Do 4dπ and 4fφ cross in Li²⁺ beside an antiproton?

An electron in ℝ³ has H = −½Δ − 3/r_A + 1/r_B in atomic units, with A and B fixed R apart. In ξ = (r_A+r_B)/R and η = (r_B−r_A)/R, the level 4dπ has axial angular momentum m = 1, one node in ξ and one node in η, and 4fφ has m = 3, no node in ξ and no node in η (the names are those of the united atom). Are their energies E(R) ever equal?

Bounds are rounded outwards (lower ones down, upper ones up). The column "apart by at least" and the percentage come from the printed bounds.

4dπ starts from charge 2's 4d as −1/8 + 0.001786R². At large R, 4dπ becomes A's n = 4 parabolic state with n₁ = 1, n₂ = 1, at −9/32. There it is about −9/32 + 1/R − 40/(3R³) − 1504/(27R⁴).
4fφ starts from charge 2's 4f as −1/8 − 0.001488R². At large R, 4fφ becomes A's n = 4 parabolic state with n₁ = 0, n₂ = 0, at −9/32. There it is about −9/32 + 1/R − 40/(3R³) − 1120/(27R⁴).
These series put 4fφ lower at small R and 4dπ lower at large R.

With E = −2p²/R², 2r_Ar_B(H−E) is the sum of X = −∂(ξ²−1)∂ + m²/(ξ²−1) + p²(ξ²−1) − 2Rξ on ξ > 1 and Y = −∂(1−η²)∂ + m²/(1−η²) + p²(1−η²) − 4Rη on |η| < 1. 4fφ pairs X's lowest eigenvalue α with Y's lowest β, and 4dπ the second with the second. As α + β grows with p and vanishes at the level, a level is above a trial energy exactly when its α + β > 0 there. On Laguerre and Legendre series, X and Y are diagonal plus a sum of squares. Dropping the squares beyond a cut gives exact floors under α and β, and zeroing the coefficients beyond it gives ceilings.
At R = 6 and p = 1.715, 4fφ has α ≤ −7.78 and β ≤ 7.75, so α + β ≤ −0.03; 4dπ has α ≥ −3.61 and β ≥ 3.63, so α + β ≥ 0.02. So 4fφ < −2(1.715/6)² < 4dπ.
At R = 10 and p = 3.122, 4fφ has α ≥ −3.405 and β ≥ 3.419, so α + β ≥ 0.014; 4dπ has α ≤ 0.498 and β ≤ −0.508, so α + β ≤ −0.01. So 4dπ < −2(3.122/10)² < 4fφ.
Hence they cross between 6 and 10. At 10, cuts at N Laguerre and L Legendre terms give:
N | L | 4dπ | 4fφ | apart by at least | time
3 | 3 | [−0.501, −0.102] | [−0.426, −0.179] | overlap | 10 ms
3 | 5 | [−0.252, −0.176] | [−0.208, −0.194] | overlap | 10 ms
3 | 7 | [−0.2022, −0.1940] | [−0.1950, −0.1948] | overlap | 10 ms
3 | 9 | [−0.19512, −0.19501] | [−0.19483, −0.19482] | 0.00018 | 10 ms
3 | 11 | [−0.195032, −0.195022] | [−0.194822, −0.194821] | 0.0002 | 10 ms

Bisecting [6, 10], with cuts that enclose each level to 1/30 of their difference before rounding:
R | 4fφ | 4dπ | lower | N, L (each the larger of the two levels')
8 | [−0.180762, −0.180760] | [−0.180834, −0.180833] | 4dπ | 4, 10
7 | [−0.17262, −0.17260] | [−0.17243, −0.17241] | 4fφ | 3, 9
7.5 | [−0.176775, −0.176773] | [−0.176745, −0.176744] | 4fφ | 4, 10
7.8 | [−0.179189, −0.179188] | [−0.179226, −0.179225] | 4dπ | 4, 10
7.6 | [−0.1775861, −0.1775860] | [−0.1775805, −0.1775803] | 4fφ | 4, 11
7.7 | [−0.178391, −0.178390] | [−0.178408, −0.178407] | 4dπ | 4, 10
7.65 | [−0.1779894, −0.1779893] | [−0.1779952, −0.1779950] | 4dπ | 4, 11
7.62 | [−0.17774758, −0.17774755] | [−0.17774659, −0.17774656] | 4fφ | 5, 11
7.64 | [−0.1779089, −0.1779087] | [−0.1779124, −0.1779123] | 4dπ | 5, 11
A crossing lies in [7.62, 7.64], a range of 0.26%. The product RE falls as R grows, by the virial theorem, so the energy there is between 7.64×(−0.17791)/7.62 ≥ −0.1784 and 7.62×(−0.17774)/7.64 ≤ −0.1772, using long cuts for 4fφ's floor at 7.64 and its ceiling at 7.62.

There, uncertified, 4fφ has kinetic energy 0.2393, ⟨ξ⟩ = 1.99 and ⟨η⟩ = 0.54 in its eigenfunctions of X and Y, and 4dπ has 0.2410, 1.86 and 0.51, so the slopes differ by 0.0017/7.62 ≈ 0.00022.

An attempt to exclude further crossings beyond 10, from the fall of RE on short stretches, didn't finish within 800 of them.